Bosons with attraction between neighbours on the three-dimensional Lieb lattice at filling 1

Each site of the infinite three-dimensional Lieb lattice (A sites at the corners of cubes and B sites on their edges) holds any number of bosons, n = b†b. An A site (1/4 of all) has 6 neighbours, and a B site has 2 neighbours.
H = −Σ_⟨ij⟩ K_ij − 0.2 Σ_⟨ij⟩ n_i n_j + Σ u_i, with K_ij = b_i†b_j + h.c. and u = 2n(n − 1).
Bound e, the lowest energy per site at mean density ⟨n⟩ = 1.

Bounds and percentage ranges are rounded outwards (lower ends down, upper ends up). Gaps and other percentages come from the printed numbers.

Anderson's bound writes H as a sum of overlapping cluster Hamiltonians h, each at least its lowest level. A chemical potential handles the density: replacing u by v = u + 0.76n shifts e by 0.76. Each h conserves N = Σ n, so small N can be diagonalized (levels at or near the minimum are rounded down, to certified floors). For the tail of large N, h is bounded by a sum of one-site floors, since ±K_ij ≤ n_i + n_j, and 2n_i n_j ≤ n_i² + n_j².
A bond, from A to B, has h = −K₁₂ − 0.2n₁n₂ + (1/6)v₁ + ½v₂. On |0, 2⟩, |1, 1⟩, |2, 0⟩ it is [2.76, −√2, 0; −√2, 23/75, −√2; 0, −√2, 0.92]. For N = 0…5 the lowest levels are 0, −0.755, −1.1632, −1.1631, −0.751, 0.071. For whole n the floor is (7/30)n² − (181/150)n ≥ n − 5.2 on A and 0.9n² − 1.62n ≥ n − 1.72 on B, so h ≥ N − 6.92, which is at least −0.92 from N = 6 on. So e ≥ −0.76 + 3/2 × (−1.1632) ≥ −2.505.

Trial states bound e from above. The best Gutzwiller product of one-site states that was found has probabilities P(0), P(1), … ≈ 0.128, 0.433, 0.335, 0.092, 0.011, 0.001, <0.001, … with |⟨b⟩| = 1.15 on A, and 0.301, 0.551, 0.138, 0.010, <0.001, … with |⟨b⟩| = 0.86 on B. From its unrounded amplitudes, on-site energy 1.193, neighbours' interaction −0.367 and hopping −2.979 give e ≤ −2.153. Products of clusters of 2 and 1 sites, holding 1/6 of the bonds, give −2.158. Those of 4 sites, holding 1/2 of the bonds, give −2.171.

In the table, a cluster's bonds first have equal weights within a class, each with its share of its ends. Then each u, n, K_ij and n_i n_j gets its own weight. The chemical potential is optimized for every entry. Sectors up to the listed N (lower for a row's smaller clusters) are certified one by one, on symmetric states, which hold the lowest level by Perron–Frobenius. A star is all the bonds at one site. A double star is a bond and every bond that touches it. An asterisk means that the tail's floor is reached, so a higher N could do better. Gaps from the reweighted bounds to −2.171 are relative to T = 2.98, the size of the hopping energy in the cluster product.
clusters | sites | N ≤ | states in the largest sector | e ≥ (equal) | e ≥ (reweighted) | gap | seconds
bonds | 2 | 24 | 25 | −2.505 | −2.505 | 11% | 0.07
stars | 7, 3 | 44 | 51385 | −2.309 | −2.282* | 3.7% | 24
double stars | 8 | 23 | 51328 | −2.278 | −2.268* | 3.3% | 19

For the double stars, leaving the weights of n, of u or of the bonds unoptimized gives −2.269, −2.273 or −2.274. With all weights free, also making equivalent sites agree on every P(n) up to n = 4 gives −2.267. Thus −2.267 ≤ e ≤ −2.171, and the Gutzwiller bound is too high by 0.60% to 3.9% of T.

With the hopping scaled by s, using reweighted bonds:
s | e ≥ | Gutzwiller e ≤ | its largest |⟨b⟩|
1/4 | −0.524 | −0.332 | 0.71
1/2 | −1.062 | −0.785 | 1.01
3/4 | −1.750 | −1.431 | 1.10
5/4 | −3.295 | −2.914 | 1.18
3/2 | −4.104 | −3.699 | 1.21
2 | −5.758 | −5.312 | 1.24
As e is concave in s, the true hopping energy at s = 1 is at least (−5.758 + 2.171)/1 = −3.587 and at most (−2.171 + 1.062)/0.5 = −2.218.